A lower bound from overlapping impurity models for a C₁₂H₁₀ hydrocarbon with one pentagon and one hexagon in the Hubbard model

The molecule is C₁₂H₁₀, with the SMILES C=C1C=CC(c2ccccc2)=C1. Its 12 carbons, numbered in that order, have one π orbital each, and the 13 bonds are 1–2–…–11, 2–12, 5–12 and 6–11. The Hamiltonian is H = −t Σ hᵢⱼ + U Σ nᵢ↑nᵢ↓, where hᵢⱼ = Σσ (c†ᵢσ cⱼσ + h.c.) hops along a bond. Here t = 1 and U = 2, so energies are in units of t.

We bound E₀, the lowest energy of this finite lattice model with 12 π electrons, by writing H as small impurity models plus free electrons.

Bounds are rounded outwards (lower ones down, upper ones up). Gaps and their percentages come from the printed numbers.

The Hückel levels are −2.324, −1.947, −1.314, −1, −0.819, −0.528, 0.240, 0.941, 1, 1.674, 1.854 and 2.224, so 12 free electrons close a shell below a gap of 0.768. The best determinant found, which breaks spin symmetry with |n↑ − n↓| up to 0.22, gives −9.821 and a Lanczos vector of spin 0 over 853,776 determinants gives E₀ ≤ −10.684. The difference, 0.863, serves as the correlation energy.

Let P be the spin-summed density matrix of free electrons at a temperature τ. For τ = 0.3, the best of seven tried for single atoms, the chemical potential is −0.08 and the occupations, each rounded from its full value, are over 1.99 (×2), 1.97, 1.91, 1.84, 1.64, 0.52, 0.07, 0.05, 0.01 and under 0.01 (×2). In P, atom i is tied to just one other orbital, its bath fᵢ ∝ Σ Pᵢⱼcⱼ over j ≠ i. Since 2n↑n↓ = (n − 1)² + (n − 1), we take from H, for each atom, the two-orbital piece (nᵢ − 1)² − vΣσ(c†ᵢσfᵢσ + h.c.) + a(nᵢ − 1) + b(Σσ f†ᵢσfᵢσ − 1), with fᵢ normalized. What remains has no interaction, and the lowest energies of all the parts add up to a lower bound, although the fᵢ overlap. A piece's lowest energy is taken over all electron numbers. Below, fᵢ is row i of 100P, rounded and without its smallest entries, for the first of the equivalent atoms; v, a and b are tuned; and the slack is the piece's mean in the symmetry-averaged trial state less its bound.

atoms | fᵢ ∝ | v | a | b | energy ≥ | slack
1 | 66c₂ − 19c₄ − 16c₅ + 8c₁₂ + 7c₃ + 5c₇ + 5c₁₁ + 3c₆ − 3c₉ | 0.26 | 0.09 | −0.18 | −0.2312 | 0.056
2 | 66c₁ + 50c₁₂ + 47c₃ − 9c₄ − 8c₅ − 6c₆ | 0.74 | 0.71 | 0.66 | −1.0644 | 0.041
3 | 69c₄ + 47c₂ − 16c₁₂ − 9c₆ − 8c₅ + 7c₁ | 0.44 | 0.18 | 0.25 | −0.5130 | 0.055
4 | 69c₃ + 52c₅ − 19c₁ − 11c₁₂ − 9c₂ − 9c₇ − 9c₁₁ + 6c₉ | 0.5 | 0.15 | 0.22 | −0.6189 | 0.049
5 | 59c₁₂ + 52c₄ + 42c₆ − 16c₁ − 8c₂ − 8c₃ − 6c₈ − 6c₁₀ | 0.45 | 0.31 | 0.37 | −0.5353 | 0.078
6 | 57c₇ + 57c₁₁ + 42c₅ − 25c₉ − 9c₃ − 6c₂ + 3c₁ | 0.46 | 0.33 | 0.32 | −0.5472 | 0.060
7, 11 | 66c₈ + 57c₆ − 27c₁₀ − 12c₁₂ − 9c₄ + 5c₁ | 0.4 | 0.16 | 0.19 | −0.4436 | 0.056
8, 10 | 66c₇ + 63c₉ − 27c₁₁ − 6c₅ | 0.61 | 0.14 | 0.18 | −0.8188 | 0.032
9 | 63c₈ + 63c₁₀ − 25c₆ + 7c₁₂ + 6c₄ − 3c₁ | 0.34 | 0.19 | 0.24 | −0.3445 | 0.070
12 | 59c₅ + 50c₂ − 16c₃ − 12c₇ − 12c₁₁ − 11c₄ + 8c₁ + 7c₉ | 0.28 | 0.23 | 0.18 | −0.2564 | 0.100

The 12 pieces add up to at least −6.6357. H's one-body matrix less theirs has eigenvalues e = −1.978, −1.448, −0.852, −0.335, −0.334, −0.331, −0.330, −0.328, −0.324, −0.174, 0.124 and 0.719, and the remainder is Σ e(n − 1) over those orbitals. With 12 electrons Σ e(n − 1) is at least −4.966, so E₀ ≥ −4.966 − 6.6357 = −11.6017. The 12 pieces' slacks add up to 0.685, which is 75% of the 0.9177 between this and the upper bound. The pieces take so much hopping that the gap at the Fermi level shrinks from 0.768 to almost nothing in the remainder.

With P unrounded, τ sets how far the baths reach. A piece can also be a bond with its baths (orthogonalized to it and each other), any one-body terms and tuned shares of U. Each bound is found and verified in about 0.5 s for atoms and 2.4 s for bonds, and gaps are shares of the correlation energy.

τ | neighbours' share of Σ Pᵢⱼ², i ≠ j | E₀ ≥ from 12 atoms | gap | E₀ ≥ from 13 bonds | gap
0.1 | 86% | −11.848 | 135% | −11.073 | 45%
0.2 | 89% | −11.660 | 113% | −11.064 | 44%
0.3 | 91% | −11.570 | 103% | −11.054 | 43%
0.5 | 96% | −11.606 | 107% | −11.022 | 39%
0.7 | 98% | −11.724 | 121% | −11.012 | 38%
1 | 99% | −11.905 | 141% | −11.040 | 41%
2 | 99.9% | −12.186 | 174% | −11.122 | 51%

At τ = 0.7, the 17 connected triples with their baths (up to six orbitals, 100 s) give E₀ ≥ −10.821, a gap of 16%. Without baths, the bounds and gaps are −15.721 (584%) for atoms, −14.110 (397%) for bonds, −12.393 (198%) for triples and −11.347 (77%) for connected sets of four. At best, −10.821 ≤ E₀ ≤ −10.684. At other U, the best of those temperatures give:

U | best determinant | E₀ ≤ | τ | E₀ ≥ from atoms | gap | τ | E₀ ≥ from bonds | gap
0.5 | −14.348 | −14.401 | 0.1 | −14.486 | 160% | 0.1 | −14.427 | 49%
1 | −12.836 | −13.048 | 0.2 | −13.350 | 142% | 0.1 | −13.150 | 48%
4 | −5.684 | −7.291 | 0.7 | −9.058 | 110% | 1 | −7.884 | 37%
8 | −2.957 | −4.116 | 2 | −5.861 | 151% | 2 | −4.646 | 46%